The transverse-field Ising model on a 7-site fragment of the body-centred cubic lattice, at Γ = 0.5

With Pauli matrices on 7 sites, H = C − Γ Σ Xᵢ and C = Σ J ZᵢZⱼ over 8 bonds:
J = 1 on 1–5, 2–5, 4–5, 5–7
J = −1 on 2–6, 3–6, 4–6, 6–7
Bound the lowest energy E₀.

Bounds are rounded outwards (lower ones down, upper ones up), and the values g(b) are rounded down before they are summed. Errors come from the printed bounds.

C is least, −8, in 2 configurations, such as {5} down. So −8 − 7×0.5 = −11.5 ≤ E₀ ≤ −8. Give each site half of its bonds' energy, of size at most ½Σ|J|. Xᵢ anticommutes with that, so E₀ ≥ −2×√(0.5² + 0.5²) − 3×√(0.5² + 1²) − 2×√(0.5² + 2²) ≥ −8.892.

No off-diagonal element is positive, so E₀ ≥ min Hψ/ψ over configurations, for any ψ > 0 (Barta). Take ψ = r^(C/2) with r = 0.56. If flipping site i raises C by 2bᵢ, then Hψ/ψ = Σ g(bᵢ) with g(b) = −b/2 − 0.5×0.56ᵇ, which is at least −2.05 at b = 4, −1.157 at 2, −0.78 at 1, −0.5 at 0, −0.393 at −1, −0.595 at −2, −3.085 at −4. The worst configuration at each value of C:
C | configurations | down spins of the worst | Hψ/ψ
−8 | 2 | {5} | 2g(4) + 3g(2) + 2g(1) ≥ −9.131
−6 | 4 | {1,5} | g(4) + 4g(2) + g(1) + g(−1) ≥ −7.851
−4 | 8 | {2,5} | 4g(2) + 2g(1) + g(−2) ≥ −6.783
−2 | 28 | {1,2,5} | 3g(2) + g(1) + g(0) + g(−1) + g(−2) ≥ −5.739
0 | 44 | {} | g(4) + g(1) + 3g(0) + g(−1) + g(−4) ≥ −7.808
2 | 28 | {3} | g(2) + 3g(0) + 2g(−1) + g(−4) ≥ −6.528
4 | 8 | {1,3,6} | 2g(1) + 5g(−2) ≥ −4.535
6 | 4 | {1,6} | g(1) + g(−1) + 4g(−2) + g(−4) ≥ −6.638
8 | 2 | {6} | 2g(−1) + 3g(−2) + 2g(−4) ≥ −8.741
So Barta's bound is E₀ ≥ −9.131.

The eigenvector certifies −8.48889 ≤ E₀ ≤ −8.48888. It has mean X ≈ 0.27, and weight ≈ 0.85 on the 2 minima of C. Optimized Barta and Rayleigh bounds, with sizes counted after symmetry, and errors from that upper end relative to the 0.48888 that it gains below −8:
  log ψ ∝ C (1 parameter): −9.116 (128%) and −8.402 (18%)
  a weight per bond (4 parameters): −9.066 (118%) and −8.415 (15%)
  + ZᵢZⱼ at distance 2 (8 parameters): −8.540 (10%) and −8.459 (6.1%)
  + all ZᵢZⱼ (11 parameters): −8.527 (7.8%) and −8.467 (4.5%)
  + any function of each bᵢ (15 parameters): −8.4968 (1.6%) and −8.4848 (0.83%)
Minimizing ⟨H⟩ subject only to ⟨O†O⟩ ≥ 0 needs no enumeration. It gives −8.563 (15%; 38 moments) with O spanned by 1 and single Paulis, −8.563 (15%; 56 moments) with bond ZZ too and −8.4904 (0.31%; 189 moments) with all bond strings.

The two simple lower bounds at other fields, each retuned:
Γ | anticommutation ≥ | r | Barta ≥ | E₀ ≤
0.25 | −8.25 | 0.46 | −8.42 | −8.12
1 | −10.96 | 0.676 | −11.15 | −9.90
3 | −22.79 | 0.8522 | −22.82 | −21.71
10 | −70.58 | 0.9514 | −70.58 | −70.20